Ising model on the kagome bilayer, with J₁, J₁′, J₃ and J₄

The infinite kagome bilayer consists of the integer points (x, y, z) with z = 0 or 1, and x and y not both even, with metric R² = x² + xy + y² + z². Each site has a spin σ = ±1, and H = Σ J σᵢσⱼ, counting each pair once, with couplings labelled by symmetry class.

class | R² | example | pairs per site
1 | 1 | (1,0,0) to (0,1,0), Δz = 0 | 2
1′ | 1 | (1,0,0) to (1,0,1), Δz = ±1 | 1/2
3 | 3 | (−1,0,0) to (0,1,0) | 2
4 | 4 | (−1,0,0) to (0,1,1), Δz = ±1 | 2

Bound the ground-state energy per site, E₀, for (J₁, J₁′, J₃, J₄) = (2, −1, 1, −1), (3, 1, 2, 2), (−10, −6, 5, 1) and (3, 1, 3, −2).

With spatial averages C = ⟨σᵢσⱼ⟩, the energy per site is E = 2J₁C₁ + (1/2)J₁′C₁′ + 2J₃C₃ + 2J₄C₄. An inequality that holds in every state of a small cluster can be averaged over all the cluster's symmetry images. That makes it a linear constraint on these moments in any configuration, periodic or not. Below, a, b, c, … are the values on a cluster's sites, in order, and brackets give the classes of their pairs. Each step adds a constraint that the last optimum violates, and minimizes E again. The steps were picked from a wider search, with the final certificate known.

For (2, −1, 1, −1), E = 4C₁ − (1/2)C₁′ + 2C₃ − 2C₄. Term by term, E ≥ −17/2 at the moments (C₁, C₁′, C₃, C₄) = (−1, 1, −1, 1).
On the equilateral triangle a (1,0,0), b (0,1,0), c (1,1,0) [all pairs in class 1], ⟨(a+b+c)²⟩ = 3 + 6C₁ ≥ 1, as the sum is odd, so L₁ = 1 + 3C₁ ≥ 0. It was −2 at the last optimum; now linear programming gives E ≥ −35/6 at (−1/3, 1, −1, 1).
On the triangle a (−1,0,0), b (0,1,0), c (1,−1,1) [ab in class 3; ac, bc in 4], (a+b−c)² ≥ 1 gives L₂ = 1 + C₃ − 2C₄ ≥ 0. It was −2; now E ≥ −23/6 at (−1/3, 1, −1, 0).
On (1,−1,0), (−1,0,0), (0,1,0) [all pairs in class 3], (a+b+c)² ≥ 1 gives L₃ = 1 + 3C₃ ≥ 0. It was −2; now E ≥ −19/6 at (−1/3, 1, −1/3, 1/3).
On (0,−1,0), (1,0,0), (1,0,1) [bc in 1′; ab in 3; ac in 4], (a+b−c)² ≥ 1 gives L₄ = 1 − C₁′ + C₃ − C₄ ≥ 0. It was −2/3; now E ≥ −17/6 at (−1/3, 1/3, −1/3, 1/3).
On a (1,−1,0), b (−1,0,0), c (0,1,0), d (−1,0,1), e (0,1,1) [bd, ce in 1′; ab, ac, bc, de in 3; ad, ae, be, cd in 4], ⟨(a+b+c−d−e)²⟩ = 5 − 4C₁′ + 8C₃ − 8C₄ ≥ 1, so L₅ = 1 − C₁′ + 2C₃ − 2C₄ ≥ 0. It was −2/3; now E ≥ −5/2 at (−1/3, −1/3, −1/3, 1/3).
The certificate is E + 5/2 = (4/3)L₁ + (1/2)L₂ + (1/6)L₃ + (1/2)L₅, in which no term is negative. From above, a search of periodic cells suggests σ = +1 only at (1,0,0), (0,1,1), with periods (2,0,0), (0,2,0) (6-site cell). Per cell 8 of 12, 2 of 3, 8 of 12 and 4 of 12 pairs are antiparallel, which matches the optimum, so E₀ = −5/2.
Relative to the ordering energy (a uniformly random configuration’s energy minus this one’s), 5/2, the gap went 240%, 133%, 53%, 27%, 13%, 0, and dropping one constraint reopens it to 107% (L₁), 13% (L₂), 13% (L₃) or 13% (L₅). For general couplings the multipliers are 2J₁/3 on L₁, (J₁′ − 2J₄)/2 on L₂, (J₁′ + 4J₃ + 2J₄)/6 on L₃ and −J₁′/2 on L₅. Varying J₃ alone, the proof holds for J₃ ≥ 3/4. Below 3/4 the structure is beaten by σ = +1 only where x − y ≡ 0 mod 3 (18-site cell), with moments (−1/3, 1, 1, 1).

For (3, 1, 2, 2), E = 6C₁ + (1/2)C₁′ + 4C₃ + 4C₄. With L₁ to L₅, E ≥ −47/6 at (−1/3, −1, −1/3, −1).
On the sites of L₂, (a+b+c)² ≥ 1 gives L₆ = 1 + C₃ + 2C₄ ≥ 0. It was −4/3; now E ≥ −31/6 at (−1/3, −1, −1/3, −1/3).
On the sites of L₄, (a+b+c)² ≥ 1 gives L₇ = 1 + C₁′ + C₃ + C₄ ≥ 0. It was −2/3; now E ≥ −29/6 at (−1/3, −1/3, −1/3, −1/3).
On the sites of L₅, ⟨(a+b+c+d+e)²⟩ = 5 + 4C₁′ + 8C₃ + 8C₄ ≥ 1, so L₈ = 1 + C₁′ + 2C₃ + 2C₄ ≥ 0. It was −2/3; now E ≥ −9/2 at (−1/3, 1/3, −1/3, −1/3).
The certificate is E + 9/2 = 2L₁ + (1/2)L₃ + (3/2)L₆ + (1/2)L₈. Take σ = −1 only at (0,1,0), (1,1,0), (1,1,1), with periods (2,0,0), (0,2,0) (6-site cell). Per cell 8 of 12, 1 of 3, 8 of 12 and 8 of 12 pairs are antiparallel, which matches the optimum, so E₀ = −9/2.
Relative to the ordering energy, 9/2, the gap went 74%, 15%, 7.4%, 0, and dropping one constraint reopens it to 89% (L₁), 5.6% (L₃), 22% (L₆) or 7.4% (L₈). As C₄ = −1/3 − (1/6)L₃ + (1/2)L₆, any configuration within ε of E₀ has −1/3 − (1/3)ε ≤ C₄ ≤ −1/3 + (1/3)ε.

For (−10, −6, 5, 1), E = −20C₁ − 3C₁′ + 10C₃ + 2C₄. With L₁ to L₈, E ≥ −27 at (1, 1, −1/3, −1/3).
On (1,0,0), (−1,1,0), (0,1,0) [ac, bc in 1; ab in 3], (a+b−c)² ≥ 1 gives L₉ = 1 − 2C₁ + C₃ ≥ 0. It was −4/3; now E ≥ −15 at (1, 1, 1, −1).
On the sites of L₄, (a−b+c)² ≥ 1 gives L₁₀ = 1 − C₁′ − C₃ + C₄ ≥ 0. It was −2; now E ≥ −41/3 at (1/3, 1, −1/3, −1/3).
The certificate is E + 41/3 = (2/3)L₆ + 10L₉ + (2/3)L₁₀ + (7/3)(1 − C₁′). Take σ = +1 only where y ≡ 1 mod 4 (12-site cell). Per cell 8 of 24, 0 of 6, 16 of 24 and 16 of 24 pairs are antiparallel, which matches the optimum, so E₀ = −41/3.
Relative to the ordering energy, 41/3, the gap went 98%, 9.8%, 0, and dropping one constraint reopens it to 98% (L₉) or 9.8% (L₁₀). Dropping just L₆ costs nothing. The simpler choice of σ = +1 everywhere has moments (1, 1, 1, 1), so the certificate's nonzero term is L₆ = 4, and it lies (2/3)·4 = 8/3 above the lower bound.

For (3, 1, 3, −2), E = 6C₁ + (1/2)C₁′ + 6C₃ − 4C₄. With L₁ to L₁₀, E ≥ −35/6 at (−1/3, −1, −1/3, 1/3).
The certificate is E + 35/6 = 2L₁ + 2L₂ + (4/3)L₃ + (1/2)(1 + C₁′). Take σ = −1 only where x + y + z ≡ 1 mod 2 (6-site cell). Per cell 8 of 12, 3 of 3, 8 of 12 and 4 of 12 pairs are antiparallel, which matches the optimum, so E₀ = −35/6.
Relative to the ordering energy, 35/6, dropping one constraint reopens the gap to 69% (L₁), 23% (L₂) or 7.1% (L₃). For general couplings the multipliers are 2J₁/3 on L₁, −J₄ on L₂, (2J₃ + J₄)/3 on L₃ and J₁′/2 on (1 + C₁′). Varying J₄ alone, the proof holds for −6 ≤ J₄ ≤ 0.

The searches whose results were kept took 0.6 s.